Stark shift of methyl hypofluorite at 10 kV/cm

Treat methyl hypofluorite (SMILES COF) as a rigid rotor with principal axes a, b and c, ignoring nuclear spin. Its calculated dipole (B3LYP/def2-SVPD) is 2.34 D along the a axis and 0.8 D along the b axis. With no angular momentum about the field, a state is a function of the field's direction n = (x, y, z) in the frame (a, b, c). In GHz, with its rounded rotational constants, a coupling of 0.5034 per D·kV/cm and L = −i n×∇ on the unit sphere,

H = 44.5 L_x² + 10.7 L_y² + 9.11 L_z² − 11.8x − 4y.

Bound its lowest eigenvalue E, and how well 10 kV/cm orients the dipole. All claims are about this model, not about experiment.

Bounds, including derived ones and any figure marked "at least", are rounded outwards (lower ones down, upper ones up), and the field term's minimum is rounded down. Gaps and percentages come from the printed bounds.

The field term alone gives E ≥ −12.4596. To use the kinetic energy, take Barta's bound E ≥ min Hψ/ψ with ψ = exp(k·n). The linear part of this local energy is (19.81k_x − 11.8)x + (53.61k_y − 4)y, when k_z = 0, and the rest is −44.5(n×k)_x² − 10.7(n×k)_y² − 9.11(n×k)_z². Cancelling the linear part, with k ≈ (0.596, 0.0746, 0), proves E ≥ −4.05. The better choice k = (0.48, 0.07, 0) has

Hψ/ψ ≈ −2.2912x − 0.2473y − 0.0446x² + 0.6122xy − 2.0989y² − 2.6833z².

Add 2.684(x² + y² + z² − 1), which is zero, and complete the squares:

2.639(x + 0.116y − 0.434)² + 0.5496(y + 0.01676)² + 0.00067z² − 3.1814.

Done in exact fractions, this gives E ≥ −3.182.

From above, k = (0.55, 0.07, 0) has |⟨n⟩| = coth 2|k| − 1/(2|k|) = 0.342485, with |k| = 0.554437, and energy (0.342485/0.554437)(9.905·0.55² + 26.805·0.07² − 11.8·0.55 − 4·0.07). Hence E ≤ −2.249.

For a convergent ladder, keep the spherical harmonics up to J, and within the rest replace the field term by its minimum, about −12.4596. That lowers H and leaves only shell J + 1 coupled; higher shells lie above 9.11(J + 2)(J + 3) − 12.4596. At J = 0 the coupled levels solve E = −11.8²/[3(7.35 − E)] − 4²/[3(41.15 − E)], the rest of shell 1 lies at 42.74, and the bound is the least of all these.

J | lower | Ritz (upper) | gap/|E| | time
0 | −4.2 | 0 | 186% | 4 ms
1 | −2.276 | −2.203 | 3.2% | 4 ms
2 | −2.26156 | −2.26123 | 0.015% | 4 ms
3 | −2.2615220 | −2.2615215 | 2.2×10⁻⁵% | 5 ms
4 | −2.2615220 | −2.2615219 | 4.4×10⁻⁶% | 6 ms

So the exponentials miss E by 41% from below and 0.55% from above, and the ladder passes them at J = 1 and J = 2. Second-order perturbation theory, −(11.8²/19.81 + 4²/53.61)/3 = −2.442, is too low by at least 0.18. Harmonic libration about the field, with quanta 15.07 and 18.80, gives half their sum less 12.4596, or 4.475, too high by at least 6.7. Taken alone, the dipole along a gives [−2.1714, −2.1713] and the dipole along b gives [−0.099365, −0.099364]; their sum is too low by at least 0.0091.

E is concave in the field, and its slope against the relative field is −√(11.8² + 4²)⟨cos⟩, for the angle between dipole and field. At 9.9 and 10.1 kV/cm it is at least −2.21952 and −2.30385, against at most −2.26152 midway. So (−2.21952 + 2.26152)/0.01 ≤ √(11.8² + 4²)⟨cos⟩ ≤ (−2.26152 + 2.30385)/0.01, and for methyl hypofluorite ⟨cos⟩ lies in [0.3370, 0.3398]. The last Ritz state has ⟨n⟩ = (0.342, 0.045, 0), uncertified, for a dipole along (0.947, 0.321, 0). The next eigenvalue of this H, 19.81 above E without a field, lies in [20.98098, 20.98099] by the last row's matrices, which is 23.2425 to 23.2426 above it.

Gaps and ratios use the printed bounds unless stated. Intermediate decimals and uncertified values are each rounded from full precision, but the libration estimate uses the printed ones. The comparisons with E use the table's best bounds, which are tighter than the worked exponentials'.